Hydrogen in a lens-shaped cavity and an electric field

Hard paraboloids keep an electron to r + z < 2 and r − z < 4, with H = −½∇² − 1/r + 0.2z, in atomic units. Enclose E, the lowest level with L_z = 1, in the 3D continuum.

Bounds are rounded outwards (lower ones down, upper ones up), as are the least and greatest ratios before they are added. Gaps come from the printed numbers.

The cavity runs from z = −2 to 1, so the free atom gives E ≥ −0.125 − 0.4.

With ξ = r + z, η = r − z and ψ = (x + iy) f(ξ)g(η), r(H − ε)ψ/ψ = α(ξ) + β(η) − 1, where
  αf = −ξf″ − 2f′ + (0.05ξ² − ½εξ)f,
  βg = −ηg″ − 2g′ + (−0.05η² − ½εη)g.
For positive f and g that vanish at the wall, min α + min β ≥ 1 proves E ≥ ε, and max α + max β ≤ 1 proves E ≤ ε, since (H − ε)ψ/ψ then has one sign (Barta). Put ξ = 2t in f and η = 4t in g, with derivatives in t from now on. When a quotient's numerator and denominator are expanded in t^j(1 − t)^(n − j), it is a weighted mean of the ratios of their coefficients.

At ε = 1.42:
  αf = −½t f″ − f′ − (1.42t − 0.2t²)f, and a finite α needs f″(1) = −2f′(1),
  f = (1 − t)(31 − 11t − 7t² + 3t³) = 31 − 42t + 4t² + 10t³ − 3t⁴,
  α = (42 − 14.02t − 8.18t² + 7.74t³ − 5.66t⁴ + 0.6t⁵)/(31 − 11t − 7t² + 3t³),
  with ratios 42/31 ≈ 1.3548, 195.98/144 ≈ 1.3610, 355.74/259 ≈ 1.3735, 319.08/226 ≈ 1.4119, 139.2/96 ≈ 1.4500, 22.48/16 ≈ 1.4050.
  βg = −0.25t g″ − 0.5g′ − (2.84t + 0.8t²)g, and a finite β needs g″(1) = −2g′(1),
  g = (1 − t)(7 + 11t − 8t³ − 3t⁴ + 3t⁵) = 7 + 4t − 11t² − 8t³ + 5t⁴ + 6t⁵ − 3t⁶,
  β = (−2 − 5.38t + 1.66t² + 4.7t³ − 8.78t⁴ + 14.92t⁵ − 6.12t⁶ − 2.4t⁷)/(7 + 11t − 8t³ − 3t⁴ + 3t⁵),
  with ratios −2/7 ≈ −0.2857, −19.38/60 ≈ −0.3230, −72.62/213 ≈ −0.3409, −137.7/402 ≈ −0.3425, −150.98/430 ≈ −0.3511, −89.32/258 ≈ −0.3462, −21.8/80 ≈ −0.2725, −3.4/10 ≈ −0.3400.
Since 1.354 − 0.352 > 1, E ≥ 1.42.

At ε = 1.5:
  αf = −½t f″ − f′ − (1.5t − 0.2t²)f,
  f = (1 − t)(8 − 3t − 2t² + t³) = 8 − 11t + t² + 3t³ − t⁴,
  α = (11 − 4t − 3.9t² + 2.4t³ − 1.9t⁴ + 0.2t⁵)/(8 − 3t − 2t² + t³),
  with ratios 11/8 ≈ 1.37500, 51/37 ≈ 1.37838, 90.1/66 ≈ 1.36515, 76.7/57 ≈ 1.34561, 30.2/24 ≈ 1.25833, 3.8/4 ≈ 0.95000.
  βg = −0.25t g″ − 0.5g′ − (3t + 0.8t²)g,
  g = (1 − t)(7 + 13t + t² − 10t³ − 5t⁴ + 6t⁵ − t⁶) = 7 + 6t − 12t² − 11t³ + 5t⁴ + 11t⁵ − 7t⁶ + t⁷,
  β = (−3 − 6t + 3.4t² + 9.6t³ − 30.3t⁴ + 37t⁵ − 14t⁶ − 1.8t⁷ + 0.8t⁸)/(7 + 13t + t² − 10t³ − 5t⁴ + 6t⁵ − t⁶),
  with ratios −3/7 ≈ −0.42857, −30/69 ≈ −0.43478, −122.6/288 ≈ −0.42569, −264/661 ≈ −0.39939, −351.3/905 ≈ −0.38818, −298.2/753 ≈ −0.39602, −147.8/371 ≈ −0.39838, −37.6/99 ≈ −0.37980, −4.3/11 ≈ −0.39091.
Since 1.3784 − 0.3797 < 1, E ≤ 1.5.

Polynomials fitted to flatten α and β do better, and are checked exactly. Numerical solutions guide the fits and each ε. The ranges are taken at ε ≈ E, and gaps are relative to the rise 1.58 above the free level. Degree 2 gave no enclosure.
degree | range of α | range of β | lower | upper | relative gap | seconds
3 | 0.28 | 0.30 | 1.23 | 1.87 | 0.41 | 0.2
4 | 0.023 | 0.31 | 1.31 | 1.62 | 0.20 | 0.2
6 | 2.4e-4 | 0.0077 | 1.4533 | 1.4600 | 0.0042 | 0.1
8 | 1.2e-6 | 5.6e-5 | 1.456660 | 1.456708 | 3.0e-5 | 0.2
11 | 1.4e-10 | 1.9e-7 | 1.45668343 | 1.45668360 | 1.1e-7 | 0.2
15 | 6.0e-16 | 3.1e-12 | 1.4566835117520 | 1.4566835117567 | 3.0e-12 | 0.1
α and β approach the separation constants 1.366 and −0.366 (uncertified).

Varying the coefficient of z:
coefficient of z | lower | upper
−0.2 | 1.69421 | 1.69422
0 | 1.57830 | 1.57831
0.2 | 1.45668 | 1.45669
0.4 | 1.32948 | 1.32949
E is concave in that coefficient, so at 0.2 the chords give −0.637 ≤ ⟨z⟩ ≤ −0.608.